Counting the vibrational levels of ¹⁴N–²⁰Ne

Let ρ = r/(3.4 Å) > 0 be the scaled separation in ¹⁴N–²⁰Ne, and u = 1/ρ. Without rotation, in cm⁻¹,

H = −B d²/dρ² + V, B = 0.1771, V = −22u⁶ − 70.9u⁸ + 42u¹⁰ + 23.9u¹².

B belongs to the reduced mass 8.235 daltons. V was fitted to counterpoise-corrected CCSD(T) energies in a diffuse triple-zeta basis from 3.1 to 7.0 Å (rms error 0.7% of the depth), so its coefficients are not the true long-range constants. The rounded numbers define H, whose continuum starts at 0.

Bound the number N of negative eigenvalues, and the scattering length of this model. All claims are about this model, not about experiment.

Bounds on the scattering length, and figures marked "at least" or "at most", are rounded outwards (lower ones down, upper ones up).

The substitution ψ(ρ) = ρφ(u) turns ⟨H⟩/B into ∫(φ′² + qφ²)du, where bound states have φ(0) = 0, and

q = V/(Bu⁴) ≈ −124.2u² − 400.3u⁴ + 237.2u⁶ + 135u⁸.

The long tail is now a finite well, since q ≥ 0 beyond u ≈ 1.11283. Bargmann's bound is the integral of u|q| over that well, about 47.63 + 126.72 − 69.72 − 39.31 = 65.32, so N ≤ 65.

The curve Au¹⁰ − Cu⁶ is solvable at zero energy, by u·exp(−√(A/B)u⁴/4) times Laguerre polynomials, and gains a level each time C/√(AB) passes 5, 13, 21, …. It lies under V for A = 38 and C = 65.27, as 43.27 − 70.9u² + 4u⁴ + 23.9u⁶ ≥ 0. Then C/√(AB) = 25.16, so N ≤ 3.

By Sturm's oscillation theorem, N is the number of nodes of the solution of φ″ = qφ that decays into the repulsive wall; it need not vanish at u = 0. Enclose q between staircases and integrate from a point beyond which q ≥ 0. The higher staircase, started with φ = 0, raises H and can only lose nodes. The lower one, started with φ′ = 0, can only gain them. On 6 steps of 0.19, with the phase 0.19√(−q) of each step in units of π:

u | q at most | phase | nodes so far | q at least | phase | nodes so far
1.14 to 0.95 | 68 | – | 0 | −175 | 0.80 | 1
0.95 to 0.76 | −144 | 0.73 | 1 | −180 | 0.81 | 2
0.76 to 0.57 | −72 | 0.51 | 1 | −145 | 0.73 | 2
0.57 to 0.38 | −25 | 0.30 | 1 | −73 | 0.52 | 3
0.38 to 0.19 | −4 | 0.12 | 2 | −26 | 0.31 | 3
0.19 to 0 | 0 | – | 2 | −5 | 0.14 | 3

These staircases give 2 ≤ N ≤ 3. Once the two counts agree, no level crosses zero between the staircases, and the scattering length −3.4φ′(0)/φ(0) Å lies between theirs. Starting from u = 1.4:

steps | N | scattering length (Å) | time
16 | 2 to 3 | no bound | 30 ms
64 | 2 to 3 | no bound | 100 ms
256 | 2 to 3 | no bound | 10 ms
1024 | 3 | [110, 361] | 50 ms
4096 | 3 | [148, 193] | 200 ms
16384 | 3 | [161, 173] | 800 ms
65536 | 3 | [165.8, 168.6] | 3.4 s

So ¹⁴N–²⁰Ne has exactly 3 vibrational levels in this model. Bargmann's integral is 21.8 times that, and the solvable curve is sharp. The semiclassical count, the integer part of ∫√(−q)du/π + 3/8 = 3.009, is right. Gribakin and Flambaum's estimate of the length is 5.42560(1 − tan 2.5094597π) = 187.9 Å, which is too high by at least 19 Å. Some other isotopes, with 65536 steps:

pair | B | semiclassical | N | scattering length (Å)
¹⁴N–²¹Ne | 0.1736 | 3.04 | 3 | [51.14, 51.36]
¹⁴N–²²Ne | 0.1705 | 3.06 | 3 | [33.208, 33.289]
¹⁵N–²¹Ne | 0.1667 | 3.09 | 3 | [23.986, 24.023]
¹⁵N–²²Ne | 0.1635 | 3.12 | 3 | [19.779, 19.802]

Gaps and ratios use the printed bounds unless stated. Intermediate decimals and uncertified values are each rounded from full precision.